Pair binding on a seven-site cluster with 10 bonds in the repulsive Hubbard model, over a range of U

The seven sites have one orbital each, and the 10 bonds are 1–2–…–7, 1–6, 2–5, 2–7 and 3–6. The Hamiltonian is H = −t Σ hᵢⱼ + U Σ nᵢ↑nᵢ↓, where hᵢⱼ = Σσ (c†ᵢσ cⱼσ + h.c.) hops along a bond. Here t = 1, so energies are in units of t.

E(N) is the lowest energy of this finite model with N electrons, and Δ = E(6) + E(4) − 2E(5) is negative when a pair binds. What is its sign throughout 1 ≤ U ≤ 4?

Lower bounds are rounded down, intervals where Δ's sign is proved are rounded inwards, and those that contain a change of sign outwards. Percentages come from the printed intervals.

The one-electron levels are ±3.020, ±0.936 and 0 (three times), so five free electrons leave an open shell, with one in the three orbitals at 0. Values on a grid prove nothing in between, but each E is a minimum of functions linear in U, and so is concave. It therefore lies above the chord through any two lower bounds, between their points, and below the straight line ⟨H(U)⟩ of any one trial state, whose slope is that state's number of doubly occupied sites. The lower bounds below come from verified Cholesky factorizations (the numbers of multiplets are 441 for N = 4, 735 for N = 5 and 1225 for N = 6; 3.9 s in all), and the lines from the lowest state at each point, rounded upwards.

U | E(4) ≥ | line above E(4) | E(5) ≥ | line above E(5) | E(6) ≥ | line above E(6)
1 | −7.3766 | −7.8328 + 0.4563U | −7.1425 | −7.8149 + 0.6726U | −6.9171 | −7.7957 + 0.8787U
1.2 | −7.2883 | −7.8015 + 0.4279U | −7.0117 | −7.7749 + 0.6362U | −6.7456 | −7.7493 + 0.8365U
1.5 | −7.1659 | −7.7486 + 0.3886U | −6.8286 | −7.7054 + 0.5846U | −6.5037 | −7.6691 + 0.7771U
1.75 | −7.0726 | −7.7004 + 0.3589U | −6.6876 | −7.6403 + 0.5445U | −6.3153 | −7.5942 + 0.7309U
2 | −6.9863 | −7.6496 + 0.3317U | −6.5562 | −7.5702 + 0.5071U | −6.1381 | −7.5131 + 0.6876U
2.3 | −6.8913 | −7.5866 + 0.3024U | −6.4104 | −7.4809 + 0.4655U | −5.9391 | −7.4093 + 0.6393U
2.5 | −6.8326 | −7.5439 + 0.2846U | −6.3199 | −7.4193 + 0.4398U | −5.8143 | −7.3369 + 0.6091U
2.8 | −6.7510 | −7.4797 + 0.2604U | −6.1934 | −7.3247 + 0.4041U | −5.6381 | −7.2246 + 0.5667U
3 | −6.7004 | −7.4372 + 0.2457U | −6.1148 | −7.2609 + 0.3821U | −5.5274 | −7.1479 + 0.5403U
3.2 | −6.6526 | −7.395 + 0.2321U | −6.0405 | −7.1969 + 0.3615U | −5.4219 | −7.0702 + 0.5152U
3.5 | −6.5859 | −7.3328 + 0.2135U | −5.9364 | −7.1012 + 0.3329U | −5.2727 | −6.9524 + 0.48U
4 | −6.4860 | −7.2328 + 0.1868U | −5.7808 | −6.9444 + 0.291U | −5.0462 | −6.7549 + 0.4273U

The lines above E(5) from U = 3.5 and 4 meet at U ≈ 3.7422, at a height of −5.8554. The rival chord, under the mean of E(4) and E(6), is at −5.8502 there and clears both ends too, so Δ > 0 on that whole interval. Between U = 2.5 and 2.8, the chord under E(5) minus the line −7.4404 + 0.44685U above the mean of E(4) and E(6) goes from 0.003375 to −0.00418, which gives Δ < 0 from 2.5 up to 2.63. Between U = 3.2 and 3, the chord under the mean of E(4) and E(6) minus the line −7.1969 + 0.3615U above E(5) goes from 0.00285 to −0.0015, which gives Δ > 0 from 3.2 down to 3.069. The points were chosen one at a time, each near the middle of a long stretch that was still open. Using every interval's chords and the lines from its two ends, they decide this much:

point added | proved | share of the range left open
1 and 4 | Δ < 0 on (1, 1.01); Δ > 0 on (3.92, 4) | 97%
2 | Δ < 0 on (1, 1.05) and (1.93, 2.04); Δ > 0 on (3.87, 4) | 90%
3 | Δ < 0 on (1, 1.05) and (1.93, 2.08); Δ > 0 on (2.99, 3.02) and (3.75, 4) | 84%
2.5 | Δ < 0 on (1, 1.05), (1.93, 2.15) and (2.37, 2.59); Δ > 0 on (2.99, 3.02) and (3.75, 4) | 74%
1.5 | Δ < 0 on (1, 1.1), (1.37, 1.65), (1.84, 2.15) and (2.37, 2.59); Δ > 0 on (2.99, 3.02) and (3.75, 4) | 60%
3.5 | Δ < 0 on (1, 1.1), (1.37, 1.65), (1.84, 2.15) and (2.37, 2.59); Δ > 0 on (2.99, 3.05) and (3.32, 4) | 45%
2.8 | Δ < 0 on (1, 1.1), (1.37, 1.65), (1.84, 2.15), (2.37, 2.63) and (2.71, 2.83); Δ > 0 on (2.97, 3.05) and (3.32, 4) | 39%
1.2 | Δ < 0 on (1, 1.65), (1.84, 2.15), (2.37, 2.63) and (2.71, 2.83); Δ > 0 on (2.97, 3.05) and (3.32, 4) | 30%
3.2 | Δ < 0 on (1, 1.65), (1.84, 2.15), (2.37, 2.63) and (2.71, 2.83); Δ > 0 on (2.97, 4) | 21%
2.3 | Δ < 0 on (1, 1.65), (1.84, 2.63) and (2.71, 2.83); Δ > 0 on (2.97, 4) | 14%
1.75 | Δ < 0 on (1, 2.63) and (2.71, 2.83); Δ > 0 on (2.97, 4) | 7.3%

Δ changes sign somewhere in 2.83 ≤ U ≤ 2.97. Repulsion alone thus binds a pair here: at U = 1.75, two copies of the cluster gain at least 0.0122 (in units of t) by holding 4 and 6 electrons instead of 5 each.